Smearing bounds for a quantum plasma of two species

Point charges Z fill space on a rigid background of charge density −3/(4πr_s³), with Coulomb forces, in Hartree units. We bound the ground-state energy per particle, ε, at r_s = 0.06, 0.2, 3 and 6.

Species | Fixed share | Z | Mass | Statistics
A | 0.6 | 1 | 1 | Fermi, one flavour
B | 0.4 | 3 | 8 | Bose

Bounds are rounded outwards (lower ones down, upper ones up) unless marked "about", and each species' trial energy is rounded up. Gaps come from the printed numbers.

Following Lieb and Narnhofer, smear each charge over a radius R, with a share Q(y) of it within yR. By Newton's theorem that lowers the repulsion, and with the self-energies Z²α/R added the electrostatic energy is positive. Here α = (1 + ∫₀¹Q²/y² dy)/2. The background costs ZβR²/(2r_s³) more, with β = ∫₀¹y² dQ. The best R = r_s∛(Zα/β) bounds the potential energy by −cZ^(5/3)/r_s, where c = (3/2)∛(α²β).

(a) The density ∝ (1 + 3y)(1 − y)² has Q = 4y³ + 3y⁴ − 12y⁵ + 6y⁶, so Q²/y² = 16y⁴ + 24y⁵ − 87y⁶ − 24y⁷ + 180y⁸ − 144y⁹ + 36y¹⁰. Then 2α = 1 + 16/5 + 4 − 87/7 − 3 + 20 − 72/5 + 36/11 = 633/385, and β = 12/5 + 2 − 60/7 + 9/2 = 23/70. So ∛(α/β) = 1.358 and c ≤ 0.9084.

(b) The density ∝ (1 + 2y)(1 − y⁴) has Q = (28/37)y³ + (42/37)y⁴ − (12/37)y⁷ − (21/37)y⁸, so Q²/y² = (784/1369)y⁴ + (2352/1369)y⁵ + (1764/1369)y⁶ − (672/1369)y⁸ − (2184/1369)y⁹ − (1764/1369)y¹⁰ + (144/1369)y¹² + (504/1369)y¹³ + (441/1369)y¹⁴. Then 2α = 1 + 784/6845 + 392/1369 + 252/1369 − 224/4107 − 1092/6845 − 1764/15059 + 144/17797 + 36/1369 + 147/6845 = 3845656/2936505, and β = 84/185 + 28/37 − 28/111 − 84/185 = 56/111. So ∛(α/β) = 1.091 and c ≤ 0.9005.

(c) The density ∝ (1 + 5y)(1 − y³) has Q = (28/59)y³ + (105/59)y⁴ − (14/59)y⁶ − (60/59)y⁷, so Q²/y² = (784/3481)y⁴ + (5880/3481)y⁵ + (11025/3481)y⁶ − (784/3481)y⁷ − (6300/3481)y⁸ − (12600/3481)y⁹ + (196/3481)y¹⁰ + (1680/3481)y¹¹ + (3600/3481)y¹². Then 2α = 1 + 784/17405 + 980/3481 + 1575/3481 − 98/3481 − 700/3481 − 1260/3481 + 196/38291 + 140/3481 + 3600/45253 = 3267222/2488915, and β = 84/295 + 70/59 − 21/118 − 140/177 = 889/1770. So ∛(α/β) = 1.093 and c ≤ 0.9006.

The uniform ball has α = β = 3/5 and c = 9/10, the best of these. Here ⟨Z^(5/3)⟩ = 0.6 + 0.4 × 6.24025 = 3.09610, which one radius for all would raise to ∛(⟨Z²⟩²⟨Z⟩) = ∛(4.2² × 1.8) = 3.16658. Ideal Fermi seas bound the kinetic energy by (0.6 × 0.843235)/r_s² = 0.505941/r_s². From above, fermions take the best of a Fermi sea and a polarized determinant of Gaussians on a bcc lattice while bosons take a Bogoliubov state or a bcc crystal of Gaussians. The species are either mixed but independent, or apart in neutral domains, and the table has each one's energy per particle.

r_s | 0.06 | 0.2 | 3 | 6
ε ≥, uniform balls of one radius | 93.04 | −1.61 | −0.8938 | −0.4610
ε ≥, (a) | 93.66 | −1.42 | −0.8813 | −0.4547
ε ≥, (b) | 94.07 | −1.30 | −0.8732 | −0.4507
ε ≥, (c) | 94.06 | −1.30 | −0.8733 | −0.4507
ε ≥, uniform balls with R ∝ ∛Z | 94.09 | −1.29 | −0.8727 | −0.4504
A mixed | 227.57 (sea) | 19.08 (sea) | −0.0397 (sea) | −0.0449 (crystal)
B mixed | −31.49 (crystal) | −16.03 (crystal) | −1.4836 (crystal) | −0.7629 (crystal)
ε ≤, mixed | 123.95 | 5.04 | −0.6172 | −0.3321
A apart | 477.61 (sea) | 40.97 (sea) | 0.0025 (sea) | −0.0474 (sea)
B apart | −35.12 (Bogoliubov) | −17.68 (crystal) | −1.6862 (crystal) | −0.8690 (crystal)
ε ≤, apart | 272.52 | 17.51 | −0.6729 | −0.3760
best gap/(0.9⟨Z^(5/3)⟩/r_s) | 64% | 45% | 22% | 16%

With each species in its own neutral domain, the kinetic bound becomes about 1.05240/r_s², so ε ≥ 245.89 and 12.37 at r_s = 0.06 and 0.2. That exceeds the upper bound, so there they don't separate in that way.